A Peierls distortion of the t–J model on a chain with triangles, four-rings and six sites per cell at n = 2/3

Spin-½ electrons move on an infinite one-dimensional lattice with sites A, B, C, D, E and F in each cell, and the operators c are projected so that no site is doubly occupied. Each cell's bonds, with the far end's cell offset in brackets, are of three types:
  α: A–B, D–E
  β: A–C, B–C, D–F, E–F
  γ: A–D, B–E, D–A(1), E–B(1)
Coordination numbers are 4 for A, B, D and E, and 2 for C and F.

  H = Σ_bonds [−t T_ij + J(S_i·S_j − (1/4) n_i n_j)],

with T_ij = Σ_σ (c†_iσ c_jσ + h.c.), n_i = n_i↑ + n_i↓ and S_i the spin at i. Here t = 1 and J = 0.2. There are n = 2/3 electrons per site, or 4 per cell, and e is the ground-state energy per site. A static distortion multiplies t by 1 + u on A–C and E–F, and by 1 − u on B–C and D–F, at an elastic cost Ku² per site, with |u| ≤ 1. For which K does the minimum of Φ = e(u) + Ku² provably lie at u ≠ 0, and where?

Bounds on e, Φ and |u| are rounded outwards (lower ones down, upper ones up), and the limits on K down. Gaps come from the printed numbers.

Lower bounds come from Anderson's argument. In a symmetry-averaged state equivalent terms have equal means, so one cell of H − μ Σ n_i has the same mean as any cluster operator h with the same total coefficient for each type of term. That mean is at least the lowest level of h over all particle numbers. The equivalent sites are A ~ B ~ D ~ E and C ~ F. At u ≠ 0 only the symmetries that keep the distortion count, so some types split. The coefficients are optimized on the sites A0 B0 C0 D0 E0, and then on A0 B0 D0 E0 F0 A1 B1 C1 D1 E1, there with T_ij and S_i·S_j allowed on further pairs, in 7 s a point. Sites are named by position, so B1 is site B of cell 1. Upper bounds are from matrix-product states of bond dimension up to 56. The gap between the two is given relative to the energy 0.7884 that the undistorted trial state gains over uncorrelated sites, filled at random. At u = 0 these have energy −0.0370.

At u = 0, with sites numbered from 1 as listed, the coefficients on five sites, at μ = 1.38, round to
  h = −0.6 T_12 − 1.4 T_45 − 4(T_13 + T_23)/2 − 4(T_14 + T_25)/2 − 0.26 S_1·S_2 + 0.66 S_4·S_5 + 0.8(S_1·S_3 + S_2·S_3)/2 + 0.8(S_1·S_4 + S_2·S_5)/2 + 1.38 n_1 n_2 − 1.48 n_4 n_5 − 0.2(n_1 n_3 + n_2 n_3)/2 − 0.2(n_1 n_4 + n_2 n_5)/2 − 5.47(n_1 + n_2)/2 − 0.05(n_4 + n_5)/2 − 2.76 n_3.
With 0, 1, 2, … electrons the lowest levels are about 0.00, −6.36, −10.10, −11.166, −11.165, −9.77. The proved minimum gives e ≥ [−11.1656 + 1.38 × 4]/6 ≥ −0.9410. A separate certificate, not shown, has less rounded coefficients, and its own minimum over all particle numbers gives −0.9409.

At u = 0.5, the coefficients on five sites, at μ = 1.4, round to
  h = −0.91 T_12 − 1.09 T_45 − 3 T_13 − 2.08 T_14 − 1.92 T_25 − T_23 + 0.01 S_1·S_2 + 0.39 S_4·S_5 + 0.4 S_1·S_3 + 0.91 S_1·S_4 − 0.11 S_2·S_5 + 0.4 S_2·S_3 + 0.56 n_1 n_2 − 0.66 n_4 n_5 − 0.1 n_1 n_3 + 0.8 n_1 n_4 − n_2 n_5 − 0.1 n_2 n_3 − 3.06 n_1 + 0.26 n_5 − 1.48 n_2 − 1.32 n_4 − 2.8 n_3.
The levels are about 0.00, −6.81, −10.25, −11.427, −11.429, −9.97. The proved minimum gives e ≥ [−11.4289 + 1.4 × 4]/6 ≥ −0.9715. A separate certificate with less rounded coefficients gives −0.9713.

The table's other lower bounds, including all those on 10 sites, come from separate certificates that are not shown. Unless stated otherwise, what follows uses the better lower bound in each row.
u | lower bound, 5 sites | lower bound, 10 sites | upper bound | gap
0 | −0.9409 | −0.8362 | −0.8254 | 1.4%
0.1 | −0.9421 | −0.8378 | – | –
0.2 | −0.9459 | −0.8426 | −0.8317 | 1.4%
0.3 | −0.9521 | −0.8497 | −0.8389 | 1.4%
0.4 | −0.9606 | −0.8587 | −0.8483 | 1.3%
0.5 | −0.9713 | −0.8693 | −0.8595 | 1.2%
0.6 | −0.9841 | −0.8816 | −0.8724 | 1.2%
0.8 | −1.0158 | −0.9112 | −0.9026 | 1.1%
1 | −1.0559 | −0.9476 | – | –

The lattice distorts if some trial state has Φ below the lower bound at u = 0:
  u = 0.2: −0.8317 is too high
  u = 0.3: (−0.8362 + 0.8389)/0.3² proves it for K < 0.030
  u = 0.4: (−0.8362 + 0.8483)/0.4² proves it for K < 0.075
  u = 0.5: (−0.8362 + 0.8595)/0.5² proves it for K < 0.093
  u = 0.6: (−0.8362 + 0.8724)/0.6² proves it for K < 0.100
  u = 0.8: (−0.8362 + 0.9026)/0.8² proves it for K < 0.103
So u ≠ 0 for every K < 0.103. The bound from five sites would prove nothing. If the trial energy at u = 0 were exact, the limit would be 0.157.

A symmetry reverses u, and e is concave in u since H is linear in it. So between grid points e lies above the chords of the lower bounds. At K = 0.083 the best trial state has Φ ≤ −0.9026 + 0.083 × 0.8² ≤ −0.8494.
range of u | slope of the chord | Φ is at least | verdict
0 to 0.1 | −0.016 | −0.8370 | excluded
0.1 to 0.2 | −0.048 | −0.8393 | excluded
0.2 to 0.3 | −0.071 | −0.8423 | excluded
0.3 to 0.4 | −0.09 | −0.8455 | excluded
0.4 to 0.5 | −0.106 | −0.8486 | excluded
0.5 to 0.6 | −0.123 | −0.8518 | possible
0.6 to 0.8 | −0.148 | −0.8581 | possible
0.8 to 1 | −0.182 | −0.8646 | possible
Solving for the crossings, and rounding outwards, leaves 0.52 ≤ |u| ≤ 1.

At K = 0.057, u = 0.8 gives Φ ≤ −0.8661, which leaves 0.66 ≤ |u| ≤ 1. At K = 0.2, u = 0 gives Φ ≤ −0.8254, which leaves |u| ≤ 0.43. At K = 0.5, u = 0 gives Φ ≤ −0.8254, which leaves |u| ≤ 0.19.